Pairing of 62 active spin-½ fermions in momentum shells of a periodic cube: quasi-spin bounds

Above one frozen level, the model keeps five levels at ε = 0, 1, 2, 3, 4 (in model units), with room for Ω = 6, 12, 8, 6, 24 time-reversed pairs. All 62 spin-½ fermions are paired (seniority 0). With p_j pairs in level j, and S₊ = Σ S_j₊ creating a pair in any state,
H = 2 p₂ + 4 p₃ + 6 p₄ + 8 p₅ − G S₊S₋, G = 0.04.
Bound the lowest energy E in this sector.

Bounds are rounded outwards (lower ones down, upper ones up), and the terms that go into them to the safe side. Gaps come from the printed numbers, unless stated otherwise.

The levels are quasi-spins 3, 6, 4, 3, 12, with S_j₊S_j₋ = p_j(Ω_j − p_j + 1). The Fermi sea p = (6, 12, 8, 5, 0) gives E ≤ 86 − 0.04·(6·1 + 12·1 + 8·1 + 5·2) = 84.56. The total quasi-spin is ≤ 28, so its Casimir gives S₊S₋ ≤ 31·26 = 806 and E ≥ 86 − 0.04·806 = 53.76. The state φ that attains 806 fills each level to 31/56, and has energy (31/56)·284 − 32.24 ≤ 124.975.

Schur complement. The state φ draws 31 of 56 places without replacement, so its energy variance is (31·25/55)·[1928/56 − (284/56)²] ≤ 122.7204. Orthogonal to φ the quasi-spin is ≤ 27, so S₊S₋ ≤ 30·25 and H ≥ 86 − 0.04·750 = 56. With φ's energy rounded down, the lower root of (124.9742 − E)(56 − E) = 122.7204 gives E ≥ 54.264.

Pair vibrations (RPA). Close the lowest three levels, with 26 pairs and energy 56. Let b = S_j₋/√Ω_j above and S_j₊/√Ω_j below. Then b†b is at most the number of excitations and [b, b†] ≤ 1, so Bogoliubov's sum of squares for true bosons, if stable, still bounds H from below. Give the bosons the coupling 0.036, and bound the other 0.004 of G by the Casimir. The modes solve
6/z + 12/(z − 2) + 8/(z − 4) + 6/(6 − z) + 24/(8 − z) = 1/0.036.
At z = 5.223 the left side is at most 1.14877 + 3.72324 + 6.54130 + 7.72201 + 8.64242 < 1/0.036, so this chemical potential is stable, and the roots below that are ≤ 0.1853, 2.488 and 4.8366. Their shifts from the closed levels give the zero-point energy, and the five extra pairs count at the chemical potential, so E ≥ 56 + 5·5.223 − (0.1853 − 0) − (2.488 − 2) − (4.8366 − 4) − 0.004·806 ≥ 77.381.

Two-level pieces. Write H as a sum of four pieces, each with one step of the spectrum and a share of G, so that E is at least the sum of their minima. With q pairs above level k, a piece is tridiagonal in q, for two quasi-spins that Perron–Frobenius makes maximal.
k | piece | quasi-spins | q | lowest ≥
1 | 2 q − 0.0004 S₊S₋ | 3, 25 | 25 to 31 | 49.7372
2 | 2 q − 0.0004 S₊S₋ | 9, 19 | 13 to 31 | 25.8570
3 | 2 q − 0.0176 S₊S₋ | 13, 15 | 5 to 30 | 6.2378
4 | 2 q − 0.0216 S₊S₋ | 16, 12 | 0 to 24 | −2.4284
Piece 1 has diagonal (49.7376, 51.736, 53.736, 55.7376, 57.7408, 59.7456, 61.752) and off-diagonal −0.0004·(√3900, √6480, √7728, √7656, √6300, √3720). Shifted by −49.7372, its pivots are 0.000400, 0.439, 4.00, 6.00, 8.00, 10.0, 12 > 0.
Summing all four, E ≥ 79.403.

Cauchy–Schwarz. Here the hole ordering S₊S₋ = S₋S₊ + 6 does better. With weights w = 0.037, 0.108, 0.131, 0.208, 0.516 of sum 1, S₋S₊ ≤ Σ S_j₋S_j₊/w_j, so H ≥ Σ f_j(p_j) − 0.24 with convex f_j:
f₁ = −(0.04/0.037)(p + 1)(6 − p), increments −4.324, −2.162, 0, 2.162, 4.324, 6.486
f₂ = 2 p − (0.04/0.108)(p + 1)(12 − p), increments −1.704, −0.963, −0.222, 0.519, …, 6.444
f₃ = 4 p − (0.04/0.131)(p + 1)(8 − p), increments 2.168, 2.779, 3.389, 4.000, 4.611, 5.221, 5.832, 6.443
f₄ = 6 p − (0.04/0.208)(p + 1)(6 − p), increments 5.231, 5.615, 6.000, 6.385, 6.769, 7.154
f₅ = 8 p − (0.04/0.516)(p + 1)(24 − p), increments 6.295, 6.450, 6.605, 6.760, …, 9.860
The 31 smallest increments end at 6.450 (next: 6.486) and give p = (5, 12, 8, 4, 2), so E ≥ −6.4865 + 24 + 32 + 22.0769 + 10.8837 − 0.24 ≥ 82.234.

The projected BCS state (S₁₊ + 0.7 S₂₊ + 0.4 S₃₊ + 0.12 S₄₊ + 0.024 S₅₊)³¹|0⟩/31! has a squared norm of about 2.78×10⁻¹⁸, the t³¹ coefficient of (1 + t)⁶ (1 + 0.49 t)¹² (1 + 0.16 t)⁸ (1 + 0.0144 t)⁶ (1 + 0.000576 t)²⁴. It has ⟨p⟩ ≈ 5.96, 11.8, 7.68, 4.01, 1.50 and, from unrounded values, Σ 2ε_j⟨p_j⟩ ≤ 90.50294 and ⟨S₊S₋⟩ ≥ 184.25727, so E ≤ 90.50294 − 0.04·184.25727 ≤ 83.1327. Barta's least and greatest local energies Hψ/ψ for a converged ψ > 0 (5,522 components, 0.2 s) give 83.0537 ≤ E ≤ 83.0538, with ⟨p⟩ ≈ 5.96, 11.8, 7.68, 4.06, 1.45. That upper bound is a gain of 1.5062 on the sea, of which this projected state misses 5.2%.

The column G = 0.04 gives the gap from each lower bound above to 83.0538, as a share of that gain. The other two use their own gains, and retuned, unrounded bounds.
method | G = 0.01 | G = 0.04 | G = 0.16 | time
Casimir | 22751% | 1945% | 89% | <1 ms
Schur | 26123% | 1911% | 78% | <1 ms
bosons | 70% | 377% | 53% | 0.1 s
two-level pieces | 980% | 242% | 7.3% | 0.2 s
Cauchy–Schwarz | 742% | 54% | 19% | 0.1 s